The curvature of the energy in N for hard-core bosons on the complete bipartite graph of 2 + 4 sites

The bonds ⟨ij⟩ are 1–3, 1–4, 1–5, 1–6, 2–3, 2–4, 2–5, 2–6. N bosons, at most one to a site, have H = Σ [V nᵢnⱼ − t(bᵢ†bⱼ + bⱼ†bᵢ)]. With E(N) the lowest eigenvalue, is G = E(N + 1) + E(N − 1) − 2E(N) positive?
  (a) N = 3; t = 1; V = 4
  (b) N = 3; t = 3; V = 1
  (c) N = 3; t = 1; V = 6

Bounds are rounded outwards (lower ones down, upper ones up). Percentages come from the rounded numbers as printed.

(a) Take N = 2. No off-diagonal element is positive, so by Perron–Frobenius some ground state is nonnegative and has every symmetry. Up to the site permutations (3 4 5 6), (1 2) and (3 4), the amplitudes (with their weights) are ψ₁ on 110000 (1), ψ₂ on 101000 (8), ψ₃ on 001100 (6). The weight w counts the configurations that share an amplitude. H is symmetric for the squared norm Σ wψ², and ⟨H⟩ = Σ wψ(Hψ)/Σ wψ². On the amplitudes, H acts as
  (Hψ)₁ = −8ψ₂
  (Hψ)₂ = −ψ₁ + 4ψ₂ − 3ψ₃
  (Hψ)₃ = −4ψ₂
For any positive ψ, the lowest level is a weighted average of the entry-by-entry ratios Hψ/ψ, as the overlap of ψ with that nonnegative ground state shows. So the least ratio is a lower bound (Barta), while ⟨H⟩ is an upper bound. ψ = (22, 8, 11) gives Hψ = (−64, −23, −32), with ratios of about −2.91, −2.875, −2.91. The least gives E(2) ≥ −32/11 ≥ −2.9091, and ⟨H⟩ = (−1408 − 1472 − 2112)/(484 + 512 + 726) = −832/287 ≤ −2.8989.

Take N = 3. The amplitudes (with their weights) are ψ₁ on 111000 (4), ψ₂ on 101100 (12), ψ₃ on 001110 (4). Now
  (Hψ)₁ = 8ψ₁ − 6ψ₂
  (Hψ)₂ = −2ψ₁ + 8ψ₂ − 2ψ₃
  (Hψ)₃ = −6ψ₂
ψ = (2, 3, 12) gives Hψ = (−2, −4, −18), with ratios of about −1, −1.33, −1.5. The least gives E(3) ≥ −3/2 = −1.5, and ⟨H⟩ = (−16 − 144 − 864)/(16 + 108 + 576) = −256/175 ≤ −1.4628.

Take N = 4. The amplitudes (with their weights) are ψ₁ on 111100 (6), ψ₂ on 101110 (8), ψ₃ on 001111 (1). Now
  (Hψ)₁ = 16ψ₁ − 4ψ₂
  (Hψ)₂ = −3ψ₁ + 12ψ₂ − ψ₃
  (Hψ)₃ = −8ψ₂
ψ = (1, 3, 35) gives Hψ = (4, −2, −24), with ratios of about 4, −0.67, −0.69. The least gives E(4) ≥ −24/35 ≥ −0.6858, and ⟨H⟩ = (24 − 48 − 840)/(6 + 72 + 1225) = −864/1303 ≤ −0.6630.

Hence G ≥ −0.6858 − 2.9091 − 2·(−1.4628) = −0.6693 and G ≤ −0.663 − 2.8989 − 2·(−1.5) = −0.5619, a range of 17% of the uncertified numerical value −0.640. So G < 0, and N = 3 minimizes E − μN at no chemical potential μ.

(b) Take N = 2. Up to the site permutations (3 4 5 6), (1 2) and (3 4), the amplitudes (with their weights) are ψ₁ on 110000 (1), ψ₂ on 101000 (8), ψ₃ on 001100 (6). Now
  (Hψ)₁ = −24ψ₂
  (Hψ)₂ = −3ψ₁ + ψ₂ − 9ψ₃
  (Hψ)₃ = −12ψ₂
ψ = (26, 14, 13) gives Hψ = (−336, −181, −168), with ratios of about −12.92, −12.93, −12.92. The least gives E(2) ≥ −181/14 ≥ −12.9286, and ⟨H⟩ = (−8736 − 20272 − 13104)/(676 + 1568 + 1014) ≤ −12.9257.

Take N = 3. The amplitudes (with their weights) are ψ₁ on 111000 (4), ψ₂ on 101100 (12), ψ₃ on 001110 (4). Now
  (Hψ)₁ = 2ψ₁ − 18ψ₂
  (Hψ)₂ = −6ψ₁ + 2ψ₂ − 6ψ₃
  (Hψ)₃ = −18ψ₂
ψ = (13, 11, 15) gives Hψ = (−172, −146, −198), with ratios of about −13.23, −13.27, −13.2. The least gives E(3) ≥ −146/11 ≥ −13.2728, and ⟨H⟩ = (−8944 − 19272 − 11880)/(676 + 1452 + 900) ≤ −13.2417.

Take N = 4. The amplitudes (with their weights) are ψ₁ on 111100 (6), ψ₂ on 101110 (8), ψ₃ on 001111 (1). Now
  (Hψ)₁ = 4ψ₁ − 12ψ₂
  (Hψ)₂ = −9ψ₁ + 3ψ₂ − 3ψ₃
  (Hψ)₃ = −24ψ₂
ψ = (13, 16, 35) gives Hψ = (−140, −174, −384), with ratios of about −10.77, −10.875, −10.97. The least gives E(4) ≥ −384/35 ≥ −10.9715, and ⟨H⟩ = (−10920 − 22272 − 13440)/(1014 + 2048 + 1225) ≤ −10.8775.

Hence G ≥ −10.9715 − 12.9286 − 2·(−13.2417) = 2.5833 and G ≤ −10.8775 − 12.9257 − 2·(−13.2728) = 2.7424, a range of 5.9% of the numerical value 2.680. So G > 0, and at any chemical potential μ strictly between −0.3131 and 2.2702, E − μN is lower at N = 3 than at 2 or 4.

(c) Take N = 2. Up to the site permutations (3 4 5 6), (1 2) and (3 4), the amplitudes (with their weights) are ψ₁ on 110000 (1), ψ₂ on 101000 (8), ψ₃ on 001100 (6). Now
  (Hψ)₁ = −8ψ₂
  (Hψ)₂ = −ψ₁ + 6ψ₂ − 3ψ₃
  (Hψ)₃ = −4ψ₂
ψ = (10, 3, 5) gives Hψ = (−24, −7, −12), with ratios of about −2.4, −2.33, −2.4. The least gives E(2) ≥ −12/5 = −2.4, and ⟨H⟩ = (−240 − 168 − 360)/(100 + 72 + 150) = −384/161 ≤ −2.3850.

Take N = 3. The amplitudes (with their weights) are ψ₁ on 111000 (4), ψ₂ on 101100 (12), ψ₃ on 001110 (4). Now
  (Hψ)₁ = 12ψ₁ − 6ψ₂
  (Hψ)₂ = −2ψ₁ + 12ψ₂ − 2ψ₃
  (Hψ)₃ = −6ψ₂
ψ = (1, 2, 12) gives Hψ = (0, −2, −12), with ratios 0, −1, −1. The least gives E(3) ≥ −1, and ⟨H⟩ = (−48 − 576)/(4 + 48 + 576) = −156/157 ≤ −0.9936.

Take N = 4. The amplitudes (with their weights) are ψ₁ on 111100 (6), ψ₂ on 101110 (8), ψ₃ on 001111 (1). Now
  (Hψ)₁ = 24ψ₁ − 4ψ₂
  (Hψ)₂ = −3ψ₁ + 18ψ₂ − ψ₃
  (Hψ)₃ = −8ψ₂
ψ = (1, 2, 33) gives Hψ = (16, 0, −16), with ratios of about 16, 0, −0.48. The least gives E(4) ≥ −16/33 ≥ −0.4849, and ⟨H⟩ = (96 − 528)/(6 + 32 + 1089) = −432/1127 ≤ −0.3833.

Hence G ≥ −0.4849 − 2.4 − 2·(−0.9936) = −0.8977 and G ≤ −0.3833 − 2.385 − 2·(−1) = −0.7683, a range of 15% of the numerical value −0.842. So G < 0, and N = 3 minimizes E − μN at no chemical potential μ.